A Landau-level droplet of seven spin-polarized fermions at L = 53 with V₁ and V₃ repulsion: bounds from smaller clusters

Seven spin-polarized fermions in the plane are restricted to one Landau level, with orbitals of angular momentum 0, 1, 2, … and total angular momentum L = 53, which leaves 2,400 states. A pair of relative angular momentum m (odd) has the energy V_m = 1 at m = 1, 0.25 at m = 3 and 0 beyond. Bound the least interaction energy E.

Bounds are rounded outwards (lower ones down, upper ones up), the certificate's constant down, and the first term of each S(x) up. Gaps come from the printed numbers.

The energy is Σ V_m n_m, where n_m ≥ 0 is the mean number of pairs with that m, so conditions on the n_m bound it from below. The m of the 21 pairs sum to 7/2 times the part of L that isn't in the centre of mass, so Σ m n_m ≤ 7·53/2 = 185.5, a mean m ≤ 53/6. That allows n₅ = 21, so it gives only E ≥ 0.

The guiding-centre structure factor at wave number √x is a mean square. Averaged over directions, that says S(x) = 3.5 exp(x/2) + Σ n_m L_m(x) ≥ 0, with Laguerre's L_m. With the first term rounded up, that optimum has S(0.7) ≈ 4.97 + 21·(−0.573) ≈ −7.1. Imposing it at 19 points up to x = 5 gives 0.50, at n₃ ≈ 2.03, n₅ ≈ 11.83, n₁₅ ≈ 0.554 and n₁₇ ≈ 6.59 (rounded afterwards). The rounded certificate is V_m ≥ 0.5153 − 0.03714 m + 0.646 L_m(0.5) + 0.0896 L_m(1) for m = 1, 3, …, 53, so E ≥ 21·0.5153 − 0.03714·185.5 − 0.646·4.5 − 0.0896·5.78 ≥ 0.50.

Clusters give another bound. Let e_k(M) be the least energy of k particles with angular momentum M. Any k of the seven have the same energy per pair as the whole, and a mean internal M ≤ 53(k − 1)/6, so the lower convex hull of e_k over all M ≤ 53 bounds that energy. Only M near the mean are listed, but the hull also takes in the others, bounded by diagonalization or by the hull for k − 1.
k = 3, mean M ≤ 53/3: the bound on e₃(15) is already 0, so there is no gain.
k = 4, mean M ≤ 53/2: for M = 22 to 31, e₄ ≥ 0.2095, 0.2095, 0.2095, 0.2095, 0.0564, 0.0564, 0.0549, 0.0549, 0, 0. The hull rests on M = 26 and 30, so E ≥ (21/6)·[(7/8)·0.0564 + (1/8)·0] ≥ 0.17.
k = 5, mean M ≤ 106/3: for M = 31 to 40, e₅ ≥ 0.7312, 0.6718, 0.6598, 0.5615, 0.4148, 0.4148, 0.3499, 0.3499, 0.3431, 0.1825. The hull rests on M = 35 and 40, so E ≥ (21/10)·[(14/15)·0.4148 + (1/15)·0.1825] ≥ 0.83.

From above, the best single configuration, in the orbitals 0, 6, 7, 8, 9, 10, 13, has n₁, n₃, …, n₁₅ ≈ 2.41, 3.80, 3.61, 2.17, 1.45, 1.28, 1.62, 1.80 and, from all its unrounded n_m, E ≤ 3.37. Diagonalization gives 0.84, 5.17, 4.03, 2.11, 1.49, 1.49, 1.55, 1.44 and E ≤ 2.13, with two units of L in the centre of mass.
bound | largest matrix | E ≥ | gap/2.13 | time
pairs | 1 | 0.00 | 100% | –
pairs and S(x) | 1 | 0.50 | 77% | 70 ms
k = 3 | 40 | 0.00 | 100% | 10 ms
k = 4 | 185 | 0.17 | 92% | 30 ms
k = 5 | 1469 | 0.83 | 61% | 3 s

For L = 50 to 55, the best of these methods, rerun at each L, put E in [1.09, 2.55], [1.00, 2.13], [0.91, 2.13], [0.83, 2.13], [0.77, 2.09], [0.70, 2.09].